Stability against breakup of a biexciton on an ionized donor with hole mass 5 and electron mass 1 in a plane

Five point charges move in a continuous plane, with H = Σ pᵢ²/2mᵢ + Σᵢ<ⱼ qᵢqⱼ/rᵢⱼ and ħ = 1. Particles 1 to 5 have charges +1, +1, +1, −1, −1 and masses ∞, 5, 5, 1, 1. E is the bottom of the spectrum, with identical particles symmetric in space. Labels such as 14 name groups of particles. Is there a bound state, and by how much?

All bounds are rounded outwards (lower ones down, upper ones up). Percentages come from the printed numbers and, except the first trial function's, are rounded down.

By the HVZ theorem the continuum starts at the lowest breakup into two fragments. A trial energy proves binding only against lower bounds on those. A fragment with no attraction counts as 0, and a pair with attraction −g/r and ν = 1/mᵢ + 1/mⱼ has −2g²/ν. Triples are bounded below by a verified local energy (Barta) or by their pairs, and quadruples by a splitting into triples. Upper bounds come from Gaussians or from their own breakups. Rounded outwards:
14, 15: g = 1, ν = 1, energy −2
24, 25, 34, 35: g = 1, ν = 1.2, energy [−1.6667, −1.6666]
124, 125, 134, 135: [−2.2812, −2.2545], at least 12% below its pair 14
145: [−2.2576, −2.2402], at least 12% below its pair 14
234, 235: [−1.9795, −1.9627], at least 17% below its pair 24
245, 345: [−1.8700, −1.8573], at least 11% below its pair 24
1234, 1235: [−3.0175, −2.2545]
1245, 1345: [−5.5180, −4.2790]
2345: [−4.5604, −3.7741]

The breakups, up to symmetry, are:
fragments | their charges | energy
1245 + 3 | 0, +1 | [−5.5180, −4.2790]
234 + 15 | +1, 0 | [−3.9795, −3.9627]
124 + 35 | +1, 0 | [−3.9479, −3.9211]
2345 + 1 | 0, +1 | [−4.5604, −3.7741]
1234 + 5 | +2, −1 | [−3.0175, −2.2545]
145 + 23 | −1, +2 | [−2.2576, −2.2402]
245 + 13 | −1, +2 | [−1.8700, −1.8573]
123 + 45 | +3, −2 | 0
The threshold is in [−5.5180, −4.2790].

A first trial function is exp(−Σ aᵢⱼrᵢⱼ²), with a₁₄ = a₁₅ = 0.67, a₂₄ = a₂₅ = a₃₄ = a₃₅ = 0.21 and the rest zero. Its kinetic energy is Σaν ≈ (2 × 0.67 × 1 + 4 × 0.21 × 1.2) ≈ 2.35. Each ⟨1/r⟩ is √(2π/Ω), where Ω is the pair's resistance in a network of conductances aᵢⱼ: Ω₁₂ = Ω₁₃ = 3.127, Ω₁₄ = Ω₁₅ = 1.205, Ω₂₃ = 4.762, Ω₂₄ = Ω₂₅ = Ω₃₄ = Ω₃₅ = 2.840, Ω₄₅ = 1.835. The potential energy is 2 × 1.418 − 2 × 2.283 + 1.149 − 4 × 1.487 + 1.850 ≈ −4.68. The total, about −2.33, is 58% short of −5.5180.

Sums of such Gaussians, symmetrized and with every aᵢⱼ locally optimized as a random search adds terms, under a growing cap on their widths, give in ball arithmetic the upper bounds U. Margins are relative, and rounded down.
Gaussians | U | margin below −5.5180 | below −4.2790 (no proof) | seconds
1 | −3.19 | −42.2% | −25.5% | 0.03
4 | −4.26 | −22.8% | −0.445% | 0.1
12 | −4.66 | −15.6% | 8.90% | 0.7
35 | −4.7939 | −13.2% | 12.0% | 1.9
100 | −4.8183 | −12.7% | 12.6% | 5.5
300 | −4.8227 | −12.7% | 12.7% | 30

The best U is 0.54 below the fragments' own upper bound, but two upper bounds prove nothing. Binding stays unproved until 1245 + 3 can be shown to lie above −4.8227. A separate splitting of H into triples gives E ≥ −7.681, so the binding energy is at most 3.41.

In the last trial state (⟨1/r⟩ is rounded so as to raise the energy, and ⟨r⟩ is uncertified):
pairs | qᵢqⱼ | ⟨1/r⟩ | ⟨r⟩ | ⟨r⟩ of the pair alone
12, 13 | +1 | 1.6096 | 0.801 | –
14, 15 | −1 | 3.1687 | 0.614 | 0.500
23 | +1 | 1.2601 | 1.07 | –
24, 25, 34, 35 | −1 | 2.4006 | 0.796 | 0.600
45 | +1 | 1.8153 | 0.859 | –